Density-matrix conditions for a 12-site piece of the triangular lattice in the Hubbard model

The sites, with one orbital each, lie on a triangular grid:

   1
 2   3   4       5   6
       7   8   9  10
            11  12

The 19 nearest-neighbour bonds are 1–2–3–4, 5–6, 7–8–9–10, 11–12, 1–3, 3–7, 4–7, 4–8, 5–9, 5–10, 6–10, 8–11, 9–11, 9–12 and 10–12. The Hamiltonian is H = −t Σ hᵢⱼ + U Σ nᵢ↑nᵢ↓, where hᵢⱼ = Σσ (c†ᵢσ cⱼσ + h.c.) hops along a bond. Here t = 1 and U = 12, so energies are in units of t.

We bound E₀, the lowest energy of this finite lattice model with six electrons and any spin, by minimizing ⟨H⟩ under conditions that every two-electron density matrix obeys. The dual solutions are verified in interval arithmetic.

Bounds are rounded outwards (lower ones down, upper ones up). Gaps, gains and their percentages come from the printed numbers, and those marked ≤ are rounded up.

The one-electron levels are −3.504, −2.768, −1.742, −1.145, 0.060, 0.562, 1 (three times), 1.577, 1.797 and 2.163, so six free electrons close a shell below a gap of 0.597. The best determinant found, which breaks spin symmetry with |n↑ − n↓| up to 0.70, gives E₀ ≤ −9.368 and a Lanczos vector of spin 0 over 48,400 determinants gives E₀ ≤ −12.305, a correlation energy of 2.937.

Averaged over spin rotations and the four permutations of the sites that preserve H, the one- and two-electron density matrices have 2967 distinct entries, which fix ⟨H⟩ and are tied by ⟨Σnᵢ⟩ = 6 and ⟨c†c(Σnᵢ − 6)⟩ = 0. Condition D asks for ⟨A†A⟩ ≥ 0 for every combination A of products cc, which gives blocks of 78 singlet and 66 triplet pairs. Alone, it lets all 15 electron pairs take the ground state of two electrons with the one-body terms divided by 5. That energy is at least −1.2767 for a singlet and −1.2544 for a triplet, so E₀ ≥ 15×(−1.2767) = −19.1505. This puts 4.87 electrons in one orbital.

Q does the same for c†c†, and G for c†c less a constant, with 144 charge and 144 spin operators. T1 and T2 ask for ⟨A†A + AA†⟩ ≥ 0 with A made of ccc or of c†cc, in which three-electron terms cancel. Here their terms lie on at most two sites or on one of the 30 connected triples. Symmetry splits the blocks further.

conditions | largest block | seconds | E₀ ≥ | gap/correlation energy
DQ | 57 | 7.8 | −14.684 | 81%
DG | 102 | 11 | −12.891 | 20%
DQG | 102 | 13 | −12.780 | 16%
DQG + T1 | 137 | 21 | −12.738 | 15%
DQG + T2 terms within a bond | 102 | 15 | −12.762 | 16%
DQG + T2 terms on any two sites | 286 | 18 | −12.700 | 13%
DQG + T1 + T2 | 421 | 62 | −12.509 | 6.9%

The optima found violate the missing conditions by these lowest eigenvalues, for A with a unit vector of coefficients over distinct products of spin orbitals.

optimum | Q (singlet, triplet) | G (charge, spin) | T1 (spin ½, 3/2) | T2 (spin ½, 3/2)
D | −1.9, −1.9 | −4.0, −9.7 | −1.5, −1.1 | −5.2, −5.2
DQ | imposed | −0.12, −0.28 | −0.060, −0.021 | −0.24, −0.24
DG | −0.087, ≥ 0 | imposed | −0.056, ≥ 0 | −0.054, −0.015
DQG | imposed | imposed | −0.014, ≥ 0 | −0.024, −0.0090
DQG + T1 | imposed | imposed | imposed | −0.024, −0.0098

A most violated T2 operator at the DQG optimum has 2%, 73% and 25% of its weight on one, two and three sites. Of the 0.271 that T1 and T2 gain together, T1 alone brings 15% and T2 within bonds 7%. Taking one block out of DQG lowers its unrounded bound by 8.824 for D's singlets, 0.758 for G's spin block, 0.111 for Q's singlets, 0.075 for G's charge block and 0.041 for D's triplets, and by under 0.001 for Q's triplets. Some of the uncertified optimal moments compare with the symmetry-averaged trial state's as follows.

moment | DQ | DQG | all five | trial state
⟨n₁⟩ | 0.480 | 0.483 | 0.492 | 0.501
⟨n₃⟩ | 0.583 | 0.559 | 0.551 | 0.557
⟨n₄⟩ | 0.500 | 0.492 | 0.498 | 0.494
⟨n₅⟩ | 0.500 | 0.494 | 0.492 | 0.497
⟨n₆⟩ | 0.445 | 0.481 | 0.489 | 0.492
⟨n₁↑n₁↓⟩ | 0.001 | 0.003 | 0.004 | 0.005
⟨n₃↑n₃↓⟩ | 0.004 | 0.011 | 0.014 | 0.015
⟨n₄↑n₄↓⟩ | 0.001 | 0.006 | 0.008 | 0.009
⟨n₅↑n₅↓⟩ | 0.001 | 0.005 | 0.007 | 0.008
⟨n₆↑n₆↓⟩ | 0.0005 | 0.002 | 0.004 | 0.005
⟨h₁₂⟩ | 0.892 | 0.865 | 0.862 | 0.873
⟨h₁₃⟩ | 0.872 | 0.741 | 0.745 | 0.744
⟨h₃₄⟩ | 0.748 | 0.693 | 0.690 | 0.688
⟨h₄₇⟩ | 0.919 | 0.840 | 0.839 | 0.832
⟨h₄₈⟩ | 0.781 | 0.708 | 0.720 | 0.718
⟨S₁·S₂⟩ | −0.152 | −0.065 | −0.084 | −0.095
⟨S₁·S₃⟩ | −0.174 | −0.113 | −0.107 | −0.115
⟨S₃·S₄⟩ | −0.135 | −0.087 | −0.083 | −0.080
⟨S₄·S₇⟩ | −0.182 | −0.103 | −0.119 | −0.127
natural occupation 2 | 1.951 | 1.802 | 1.797 | 1.771
natural occupation 3 | 1.714 | 1.427 | 1.501 | 1.609
natural occupation 4 | 0.067 | 0.336 | 0.297 | 0.255
natural occupation 5 | 0.049 | 0.122 | 0.107 | 0.099

As the electron number N varies, the first three rungs give these lower bounds.

N | best determinant | trial spin | E₀ ≤ | DQ | DG | DQG | last gap/correlation energy
2 | −6.27191 | 0 | −6.49445 | −6.49446 | −6.49446 | −6.49446 | ≤0.01%
3 | −8.129 | 1/2 | −8.889 | −9.189 | −8.936 | −8.919 | 3.9%
4 | −9.444 | 0 | −10.785 | −11.611 | −10.871 | −10.857 | 5.4%
5 | −9.689 | 1/2 | −11.751 | −13.300 | −12.099 | −12.044 | 14%
6 | −9.368 | 0 | −12.305 | −14.684 | −12.891 | −12.780 | 16%
7 | −8.881 | 1/2 | −12.287 | −15.648 | −13.228 | −13.044 | 22%
8 | −8.278 | 0 | −11.953 | −16.303 | −13.139 | −12.871 | 25%